The spinless Salpeter equation for a particle of mass 0.5 in a sum of two powers

In the continuum in three dimensions (ħ = c = 1), H = √(p² + 0.25) + V(r), with V = r² − 15/√r. Bound the lowest level E for ℓ = 0, 1 and 2. Gaps are relative to the kinetic energy, without the rest mass.

Bounds are rounded outwards (lower ones down, upper ones up). Gaps and other percentages come from the printed numbers.

Two local substitutes for the root give lower bounds. One is Herbst's inequality, which in the sector ℓ is |p| ≥ C/r with C = 2Γ(ℓ/2 + 1)²/Γ(ℓ/2 + ½)². It's applied after √(p² + 0.25) ≥ s|p| + 0.5√(1 − s²) for any s in [0, 1]. The other uses that the square root is operator monotone: for any φ(r), 0.25 + p² ≥ M = 0.25 + φ′ + (2ℓ + 2)φ/r − φ², so H ≥ V + √M if M ≥ 0. From above, the root lies below each tangent (0.25 + p² + μ²)/(2μ), which gives a Schrödinger operator, and Ritz's method can take it exactly in momentum space. All bounds are proved in interval arithmetic. Brackets show the gap to the best bound on the other side.

For ℓ = 0, where the kinetic energy is about 59.7 (uncertified):
- With C = 2/π and s = 1, V + C/r ≥ −88.36, with its minimum at r ≈ 0.0072, so E ≥ −88.4 (47%).
- φ = 0.5/r gives M = 0.25/r² + 0.25 and E ≥ −112.5 (88%), tightest at r ≈ 0.0044.
- φ = 0.00002/r + 1.085/(0.01 + r) gives M = 0.0000199996/r² + 0.25 + 2.1699566/(r(0.01 + r)) − 2.262225/(0.01 + r)² and E ≥ −78.0 (30%), tightest at r ≈ 0.0093.
- φ = 0.05/r + 0.74/(0.01 + r) + 0.27r/(0.0001 + r²) gives M = 0.0475/r² + 0.25 + 1.406/(r(0.01 + r)) + 0.783/(0.0001 + r²) − 1.2876/(0.01 + r)² − 0.3996r/((0.01 + r)(0.0001 + r²)) − 0.6129r²/(0.0001 + r²)² and E ≥ −75.1 (25%), tightest at r ≈ 0.0026 and 0.013.
- The best φ solves a Klein–Gordon problem: a validated node count shows 0.25 + p² ≥ max(−70.8 − V, 0)², so E ≥ −70.8 (18%).
- The nonrelativistic tangent μ = 0.5 adds 0.5 to the level of p² + V, at most −15.75, so E ≤ −15.2 (93%).
- The tangent μ = 52 adds about 26.00 to the level of p²/104 + V, at most −76.20, so E ≤ −50.2 (35%).
- The radial function e^(−69r) has ⟨V⟩ ≈ −117.12 and ⟨p²⟩ = 4761, so Jensen's inequality would put its kinetic term below 69.01. Its momentum density, ∝ p²/(p² + 4761)⁴, gives about 58.57, so E ≤ −58.5 (21%).
- Polynomials of 4, 6 and 8 terms times e^(−100r) give E ≤ −59.738, −60.045 and −60.111 (4.4 s).
So −70.8 ≤ E ≤ −60.111, a gap of 18%. The last Ritz step gained 0.62% of that.

For ℓ = 1, where the kinetic energy is about 29.1 (uncertified):
- With C = π/2 and s = 1, V + C/r ≥ −35.81, with its minimum at r ≈ 0.044, so E ≥ −35.9 (22%).
- φ = 1.5/r gives M = 2.25/r² + 0.25 and E ≥ −37.5 (27%), tightest at r ≈ 0.040.
- φ = 0.1/r + 35.7e^(−5r) gives M = 0.29/r² + 0.25 + 135.66e^(−5r)/r − 178.5e^(−5r) − 1274.49e^(−10r) and E ≥ −30.9 (4.6%), tightest at r ≈ 0.082.
- The best φ gives E ≥ −30.7 (3.9%).
- The nonrelativistic tangent μ = 0.5 adds 0.5 to the level of p² + V, at most −9.09, so E ≤ −8.5 (76%).
- The tangent μ = 28 adds about 14.00 to the level of p²/56 + V, at most −40.55, so E ≤ −26.5 (14%).
- The radial function r e^(−32r) has ⟨V⟩ ≈ −58.15 and ⟨p²⟩ = 1024, so Jensen's inequality would put its kinetic term below 32.01. Its momentum density, ∝ p⁴/(p² + 1024)⁶, gives about 28.98, so E ≤ −29.1 (5.5%).
- Polynomials of 4, 6 and 8 terms times r e^(−30r) give E ≤ −29.516, −29.559 and −29.567 (4.2 s).
So −30.7 ≤ E ≤ −29.567, a gap of 3.9%. The last Ritz step gained 0.71% of that.

For ℓ = 2, where the kinetic energy is about 19.2 (uncertified):
- With C = 8/π and s = 1, V + C/r ≥ −22.08, with its minimum at r ≈ 0.12, so E ≥ −22.1 (14%).
- φ = 2.5/r gives M = 6.25/r² + 0.25 and E ≥ −22.5 (16%), tightest at r ≈ 0.11.
- φ = 0.14/r + 23.9e^(−2r) gives M = 0.6804/r² + 0.25 + 136.708e^(−2r)/r − 47.8e^(−2r) − 571.21e^(−4r) and E ≥ −19.84 (2.1%), tightest at r ≈ 0.18.
- φ = 0.11/r + 26.3e^(−2r) − 43.5r e^(−10r) gives M = 0.5379/r² + 0.25 + 152.014e^(−2r)/r − 52.6e^(−2r) − 691.69e^(−4r) − 294.93e^(−10r) + 435r e^(−10r) + 2288.1r e^(−12r) − 1892.25r²e^(−20r) and E ≥ −19.76 (1.7%), tightest at r ≈ 0.088 and 0.24.
- The best φ gives E ≥ −19.73 (1.5%).
- The nonrelativistic tangent μ = 0.5 adds 0.5 to the level of p² + V, at most −5.220, so E ≤ −4.72 (78%).
- The tangent μ = 19 adds about 9.507 to the level of p²/38 + V, at most −27.511, so E ≤ −18.00 (9.0%).
- The radial function r² e^(−21r) has ⟨V⟩ ≈ −38.837 and ⟨p²⟩ = 441, so Jensen's inequality would put its kinetic term below 21.006. Its momentum density, ∝ p⁶/(p² + 441)⁸, gives about 19.564, so E ≤ −19.27 (2.4%).
- Polynomials of 4, 6 and 8 terms times r² e^(−20r) give E ≤ −19.4216, −19.4358 and −19.4378 (3.9 s).
So −19.73 ≤ E ≤ −19.4378, a gap of 1.5%. The last Ritz step gained 0.68% of that.

The step from ℓ = 0 to ℓ = 1 is therefore between 29 and 42.